Ising network of six spins with a mode that reaches one spin

With Pauli matrices X, Y, Z, and no cut-off on the quanta, whose energy is the unit,
H = h + a†a + gV(a + a†), g = 0.8,
h = X₁ + X₂ + X₃ + X₄ + X₅ + X₆ − 0.25(Z₁Z₂ + Z₂Z₃ + Z₂Z₄ + Z₂Z₅ + Z₃Z₄ + Z₃Z₆ + Z₄Z₅ + Z₅Z₆),
V = Z₅.
Enclose the lowest energy E.

Bounds are rounded outwards (lower ones down, upper ones up). Gaps come from the printed numbers.

h has the lowest level −6.143. With |A|² = A†A, dropping |a + gV|² leaves h − 0.64V² ≥ −6.783, where
V² = 1.
The bound ignores the commutators
C = [h, V] = −2iY₅,
D = [V, C] = −4X₅,
C†C = 4.

Eigenstates have ⟨[H, Va]⟩ = ⟨(C − V)a − gV²⟩ = 0. Adding cg times this and its adjoint turns the square into |a + g(1 − c)V − gcC|², and leaves h − g²[(1 + c²)V² − c(1 − c)D + c²C†C]. Its lowest level, a lower bound on E for any c, is at least −6.593 at c = 0.1, −6.541 at 0.15, −6.518 at 0.2, −6.524 at 0.25 and −6.558 at 0.3 (near the best of eleven values tried, 30 ms in all). For c = 0.2 the operator is
h − 0.6656V² + 0.1024D − 0.0256C†C = −0.768 + X₁ + X₂ + X₃ + X₄ + X₆ + 0.5904X₅ − 0.25(Z₁Z₂ + Z₂Z₃ + Z₂Z₄ + Z₂Z₅ + Z₃Z₄ + Z₃Z₆ + Z₄Z₅ + Z₅Z₆).

The adiabatic bound works with the coordinate q = (a + a†)/2 instead. The zero-point energy of an oscillator of frequency κ gives a†a ≥ (1 − κ²)q² − (1 − κ)/2, and what is left can be minimized at each q. The lowest level of h + 1.6qV is concave in q, so it lies above its chords, and its slope is at most 1.6 in size. At q = 0, ±0.2, …, ±1 it is at least −6.143, −6.199, −6.348, −6.558, −6.806, −7.075. With κ = 0.4 the worst piece is −5.814 − 1.24q + 0.84q² − 0.3, at q ≈ 0.738, so E ≥ −6.572. A finer and wider grid gives −6.569 at κ = 0.4, and a coherent state at q = 0.55 gives E ≤ −6.198.

Ritz gives −6.352 with 1 quantum, −6.396 with 2 and −6.40835 with 4. From below, E ≥ x if every 64×64 pivot Fₙ = h + n − x − (n + 1)g²VFₙ₊₁⁻¹V is positive, where a completed square shows Fₙ ≥ n/2 for large n. With that and Ritz at 16 quanta, E is in [−6.4086365, −6.4086364] (0.1 s). Relative to the shift from h's level (≈ 0.266) the gaps are 141% (square), 41% (commutator) and 60% (adiabatic).

uncertified means | h | D
lowest level at c = 0 | −6.14 | 3.87
at c = 0.2 | −6.14 | 3.79
Ritz state, with ⟨a†a⟩ ≈ 0.19 | −5.96 | 3.12

As g varies, with the lower bounds on the left:
g | square | commutator (c) | adiabatic (κ) | E | coherent state
0.2 | −6.183 | −6.166 (0.2) | −6.168 (0.95) | [−6.157, −6.156] | −6.142
0.4 | −6.303 | −6.236 (0.2) | −6.237 (0.82) | [−6.202, −6.201] | −6.142
0.6 | −6.503 | −6.353 (0.2) | −6.366 (0.6) | [−6.282, −6.281] | −6.142
0.8 | −6.783 | −6.518 (0.2) | −6.569 (0.4) | [−6.409, −6.408] | −6.198
1.2 | −7.583 | −7.007 (0.2) | −7.268 (0.2) | [−6.907, −6.906] | −6.812
1.6 | −8.703 | −7.967 (0.1) | −8.340 (0.1) | [−7.882, −7.881] | −7.864